Proving the ground-state spin of a star with 6 arms as a site energy varies

The seven sites have one orbital each, and the six bonds are 1–2, 1–3, 1–4, 1–5, 1–6 and 1–7. The Hamiltonian is H = −t Σ hᵢⱼ + U Σ nᵢ↑nᵢ↓, where hᵢⱼ = Σσ (c†ᵢσ cⱼσ + h.c.) hops along a bond. Here t = 1 and U = 12, so energies are in units of t.

Let H(λ) be this Hamiltonian with the energy of sites 3, 4 and 5 raised by λ. E(S) is the finite model's lowest energy with five electrons and total spin S. Which spin is lowest at each point of 0.5 ≤ λ ≤ 4?

Lower bounds are rounded down (after a tiny safety margin that can shift even round values), intervals where the spin is proved are rounded inwards, and those that contain a crossing outwards. Percentages come from the printed intervals.

Values on a grid prove nothing in between, but each E is a minimum of functions linear in λ, and so is concave. It therefore lies above the chord through any two lower bounds, between their points, and below the straight line ⟨H(λ)⟩ of any one trial state, whose slope is that state's occupation of the shifted sites. The lower bounds below come from verified Cholesky factorizations (the numbers of multiplets are 490 for S = 1/2 and 224 for S = 3/2; 0.6 s in all), and the lines from the lowest state at each point, rounded upwards.

λ | E(1/2) ≥ | line above E(1/2) | E(3/2) ≥ | line above E(3/2) | other spins ≥
0.5 | −2.2860 | −3.0636 + 1.5555λ | −2.2387 | −2.9931 + 1.5091λ | −1.5918
1 | −1.5312 | −2.9947 + 1.4637λ | −1.5060 | −2.928 + 1.4221λ | −0.7734
1.5 | −0.8219 | −2.8836 + 1.3746λ | −0.8158 | −2.8259 + 1.3402λ | −0.0001
1.7 | −0.5503 | −2.8303 + 1.3413λ | −0.5508 | −2.7775 + 1.3099λ | 0.2962
2 | −0.1551 | −2.7441 + 1.2946λ | −0.1643 | −2.6997 + 1.2678λ | 0.7269
2.5 | 0.4747 | −2.5917 + 1.2267λ | 0.4538 | −2.5624 + 1.2066λ | 1.4105
3 | 1.0735 | −2.4378 + 1.1705λ | 1.0440 | −2.4234 + 1.1559λ | 2.0571
4 | 2.1992 | −2.1444 + 1.086λ | 2.1590 | −2.1561 + 1.0789λ | 3.2679

The lines above E(3/2) from λ = 3 and 4 meet at λ ≈ 3.4714, at a height of 1.5892. The nearest rival chord, under E(1/2), is at 1.6042 there and clears both ends too, so S = 3/2 on that whole interval. Between λ = 1.5 and 1.7, the chord under E(3/2) minus the line −2.8836 + 1.3746λ above E(1/2) goes from 0.0059 to −0.00402, which gives S = 1/2 from 1.5 up to 1.618. Between λ = 2 and 1.7, the chord under E(1/2) minus the line −2.6997 + 1.2678λ above E(3/2) goes from 0.0090 to −0.00586, which gives S = 3/2 from 2 down to 1.819. The points were chosen one at a time, each near the middle of a long stretch that was still open. Using every interval's chords and the lines from its two ends, they decide this much:

point added | proved | share of the range left open
0.5 and 4 | S = 1/2 on (0.5, 0.65); S = 3/2 on (3.81, 4) | 90%
2 | S = 1/2 on (0.5, 0.77); S = 3/2 on (1.95, 2.09) and (3.6, 4) | 77%
3 | S = 1/2 on (0.5, 0.77); S = 3/2 on (1.95, 2.22) and (2.6, 4) | 45%
1.5 | S = 1/2 on (0.5, 0.85) and (1.38, 1.58); S = 3/2 on (1.87, 2.22) and (2.6, 4) | 34%
1 | S = 1/2 on (0.5, 1.58); S = 3/2 on (1.87, 2.22) and (2.6, 4) | 19%
2.5 | S = 1/2 on (0.5, 1.58); S = 3/2 on (1.87, 4) | 8.3%
1.7 | S = 1/2 on (0.5, 1.656); S = 3/2 on (1.693, 4) | 1.1%

The doublet and the quartet cross somewhere in 1.656 ≤ λ ≤ 1.693. At λ = 1.7 their lines' slopes are 1.3413 and 1.3099, so raising λ favours the quartet.